Diffusion coefficient of an exclusion process whose hops depend on four neighbours

Each site of an infinite chain is empty (0) or holds a particle (1). Strings of adjacent sites change at these rates:
001000 ⇌ 000100: 1 both ways
001001 ⇌ 000101: 1 both ways
001010 ⇌ 000110: 1 both ways
001011 ⇌ 000111: 1 both ways
011000 ⇌ 010100: 1 both ways
011011 ⇌ 010111: 1 both ways
101000 ⇌ 100100: 1 both ways
101011 ⇌ 100111: 1 both ways
111000 ⇌ 110100: 1 both ways
111001 ⇌ 110101: 1 both ways
111010 ⇌ 110110: 1 both ways
111011 ⇌ 110111: 5 both ways
In equilibrium the sites are independent, and 0, 1 have probabilities 1/3, 2/3. Particles are conserved, so there is no gap: if nothing else is conserved, hydrodynamics predicts that a wave of small wave number k relaxes at the rate Dk². Bound the Green–Kubo coefficient D.

Bounds are rounded outwards (lower ones down, upper ones up). Percentages come from the printed bounds, and the one after “at least” is rounded down.

The density is 2/3, and the particle number's variance per site is χ = 2/9. By the Varadhan–Spohn formula, Dχ is the infimum of ΣPc(d + δG)². The sum is over the forward moves, of probability P, rate c and particle displacement d, and δG is the change in any weighted count G of local patterns. G = 0 gives Dχ ≤ (2/729) + (4/729) + (4/729) + (8/729) + (4/729) + (16/729) + (4/729) + (16/729) + (8/729) + (16/729) + (16/729) + (32/729)(5) = 86/243, so D ≤ 43/27.

Upper bounds. Let N count a pattern, with * for any site. Scaling one count optimally removes b²/A, where b = ΣPc·d·δG and A = ΣPc·δG². For G = N(1**11) − N(11**1), the flux Pc splits by (d, δG) as (1, −1): 608/19683, (1, 0): 566/2187, (1, 1): 400/6561, (1, 2): 64/19683. The distinct gains from a pattern of up to 5 sites that contains no 0, alone or less its mirror image:
G | b | A | D ≤
N(1*11) | −8/729 | 328/2187 | 1.589
N(1**11) | 40/2187 | 0.2004 | 1.586
N(1*111) | 64/6561 | 0.1496 | 1.590
N(1*11) − N(11*1) | −16/729 | 16/243 | 1.560
N(1**11) − N(11**1) | 80/2187 | 688/6561 | 1.536
N(1*111) − N(111*1) | 128/6561 | 704/6561 | 1.577
Together, N(1**11) − N(11**1), N(1*11) − N(11*1) and N(1*111) − N(111*1) have A = [[6192,−144,4832], [−144,3888,2304], [4832,2304,6336]]/59049 and b = (80/2187, −16/729, 128/6561). The weights −A⁻¹b = (−0.161, 0.462, −0.227) remove b·A⁻¹b, and give D ≤ 1.501.

Lower bounds. Take other reversible rates a, of either sign, on the same moves, such that forward minus backward rates in a window equal h(window less its last site) − h(window less its first). Then ΣPa·δG = 0 for every G, and Cauchy–Schwarz gives Dχ ≥ (ΣPad)²/Σ(Pa²/c).
With each rule padded to 6 sites, take a = −2 for 001000→000100, −1 for 001001→000101, −1 for 001010→000110, −1 for 011000→010100, 1 for 011011→010111, −1 for 101000→100100, 1 for 101011→100111, 1 for 111001→110101, 1 for 111010→110110, 2 for 111011→110111, and otherwise 0. Then h = −2[**1**] + [**1*1] + [**11*] − [*1**1] + [*11**] − [1**1*] + [1*1**], where brackets test a pattern. So Dχ ≥ (4/27)²/(568/3645), and D ≥ 45/71.

Optimizing over all patterns, or all such rates, within a window:
sites | independent choices of a | D ≥ | D ≤ | seconds
2 | – | – | 1.593 | <0.01
3 | – | – | 1.593 | <0.01
4 | – | – | 1.560 | <0.01
5 | – | – | 1.501 | <0.01
6 | 1 | 0.6338 | 1.441 | 0.02
7 | – | – | 1.418 | 0.2
8 | 3 | 1.216 | 1.409 | 0.6
10 | 11 | 1.317 | – | 1

So 1.317 ≤ D ≤ 1.409, a width of 6.5% of the upper bound. The uncorrelated estimate G = 0 is too high by at least 13%. With the same rates at other densities (a on 8 sites, G on 7):
density | bound from G = 0 | D ≥ | D ≤
2/11 | 0.9159 | 0.7739 | 0.8627
2/5 | 0.8720 | 0.5818 | 0.7453
6/7 | 3.100 | 2.740 | 3.007
18/19 | 4.213 | 4.001 | 4.192